Bounds on ground-state correlations in the infinite-U Hubbard model on the two-leg ladder at n = 1/3

Spin-½ electrons move on an infinite one-dimensional lattice with sites A and B in each cell, and the operators c are projected so that no site is doubly occupied. Each cell's bonds, with the far end's cell offset in brackets, are of two types:
  α (legs): A–A(1), B–B(1)
  β (rungs): A–B
Each site has three bonds.

  H = −Σ_bonds t T_ij,

with T_ij = Σ_σ (c†_iσ c_jσ + h.c.) and n_i = n_i↑ + n_i↓. Here t = 1. There are n = 1/3 electrons per site, or 2/3 per cell, and e is the ground-state energy per site. What can be proved about ⟨S(A0)·S(B0)⟩ and ⟨T(A0,B0)⟩, with S_i the spin at i, and about other local means, in any ground state averaged over the translations and point symmetries of H? Sites are named by position, so B1 is site B of cell 1.

Bounds and proved ranges are rounded outwards (lower ends down, upper ends up), and a tiny safety margin can shift even round values. Percentages and ratios come from the printed numbers.

Averaging also over spin rotations changes none of the means bounded here. The state's expectation values (moments) have the given density, and obey four more kinds of constraint. Minimizing and maximizing a mean over all symmetric moments that do so is a semidefinite program, whose dual certifies the range.

Positivity: ⟨O†O⟩ ≥ 0 for every O on one bond, and for all linear combinations of the following. Operators are taken from windows: those of radius 0 to 7, counted in bonds, around the site A0 hold 1, 4, 8, 12, 16, 20, 24 and 28 sites. The largest supplies c_i. That of radius 3 supplies S_i; n_i; c†_i c_j; c_i c_j; ñ_i c_j; S_i c_j; S_i S_j. Here a pair i, j is a bond; ñ_i = n_i − 2/3. Adjoints and all spin components are included. These involve 604 moments and give e ≥ −0.7654.

Energy: a ground state lies below every trial state. Uncorrelated sites, filled at random, have energy 0. A Fermi sea with one fixed spin direction on each site (a net spin of 0.17 per site) gives e ≤ −0.6460. Matrix-product states of bond dimension 16, 40 and 100 give e ≤ −0.7233, −0.7278 and −0.7288. So the moments' energy is held below −0.7288.

Stationarity: ⟨[H, O]⟩ = 0 for every number-conserving O. A search among O of low degree gave one independent equation with no new moments.

Stability: the state is a ground state of H − μN for some chemical potential μ, so ⟨O†[H − μN, O]⟩ ≥ 0. This is imposed for linear combinations of one-site operators from the window of radius 3. Since μ is unknown, they have to conserve N. For Hermitian O it is the sum rule ⟨[O, [H, O]]⟩ ≥ 0:
  O = n(A0) gives ⟨T(A0,B0)⟩ + 2⟨T(A0,A1)⟩ ≥ 0.

The table has the proved ranges as constraints are added, and then as some are weakened again.
constraints | ⟨S(A0)·S(B0)⟩ | ⟨T(A0,B0)⟩ | seconds
single bonds and energy | −0.204 to 0.068 | 0.124 to 0.667 | <0.1
positivity and energy | −0.075 to 0.019 | 0.338 to 0.652 | 4
+ stationarity | −0.075 to 0.019 | 0.339 to 0.652 | 4
+ stability | −0.075 to 0.019 | 0.339 to 0.652 | 4
all four, with the mean-field ceiling −0.6460 | −0.125 to 0.042 | 0.134 to 0.667 | 4
no energy ceiling | −0.251 to 0.084 | −0.058 to 0.667 | 3
no energy ceiling and no stability | −0.251 to 0.084 | −0.667 to 0.667 | 3
For ⟨S(A0)·S(B0)⟩, stationarity leaves the range as it is. With no ceiling it is 3.6 times as wide. For ⟨T(A0,B0)⟩, stationarity narrows the range hardly at all. With no ceiling it is 2.3 times as wide, and there stability cuts 46% of the range.

With all constraints, the proved ranges are these, beside uncertified values.
mean | bonds apart | proved range | best trial state | mean field
⟨T(A0,B0)⟩ | 1 | 0.339 to 0.652 | 0.527 | 0.392
⟨T(A0,A1)⟩ | 1 | 0.402 to 0.560 | 0.465 | 0.450
⟨T(A0,B1)⟩ | 2 | 0.250 to 0.481 | 0.392 | 0.184
⟨T(A0,A2)⟩ | 2 | 0.009 to 0.369 | 0.210 | 0.092
⟨T(A0,B2)⟩ | 3 | −0.048 to 0.271 | 0.187 | −0.150
⟨T(A0,A3)⟩ | 3 | −0.219 to 0.188 | −0.002 | −0.00001
⟨S(A0)·S(B0)⟩ | 1 | −0.075 to 0.019 | −0.042 | 0.018
⟨S(A0)·S(A1)⟩ | 1 | −0.053 to 0.017 | −0.021 | 0.015
⟨S(A0)·S(B1)⟩ | 2 | −0.099 to 0.066 | −0.049 | 0.026
⟨S(A0)·S(A2)⟩ | 2 | −0.110 to 0.099 | −0.008 | 0.027
⟨S(A0)·S(A3)⟩ | 3 | −0.131 to 0.132 | 0.004 | 0.028
⟨S(A0)·S(B2)⟩ | 3 | −0.126 to 0.120 | −0.017 | 0.026
⟨n(A0) n(A1)⟩ | 1 | 0.020 to 0.102 | 0.066 | 0.060
⟨n(A0) n(B0)⟩ | 1 | 0.005 to 0.114 | 0.058 | 0.073
⟨n(A0) n(B1)⟩ | 2 | 0.052 to 0.161 | 0.098 | 0.103
⟨n(A0) n(A2)⟩ | 2 | 0.050 to 0.175 | 0.104 | 0.109

The sign of the spin correlation is left open for ⟨S(A0)·S(B0)⟩, ⟨S(A0)·S(A1)⟩, ⟨S(A0)·S(B1)⟩, ⟨S(A0)·S(A2)⟩, ⟨S(A0)·S(A3)⟩ and ⟨S(A0)·S(B2)⟩. The ranges exclude the mean-field value of ⟨T(A0,B1)⟩ and ⟨T(A0,B2)⟩. The energy itself is known to 5.0% of the 0.7288 gained over the uncorrelated sites: −0.7654 ≤ e ≤ −0.7288.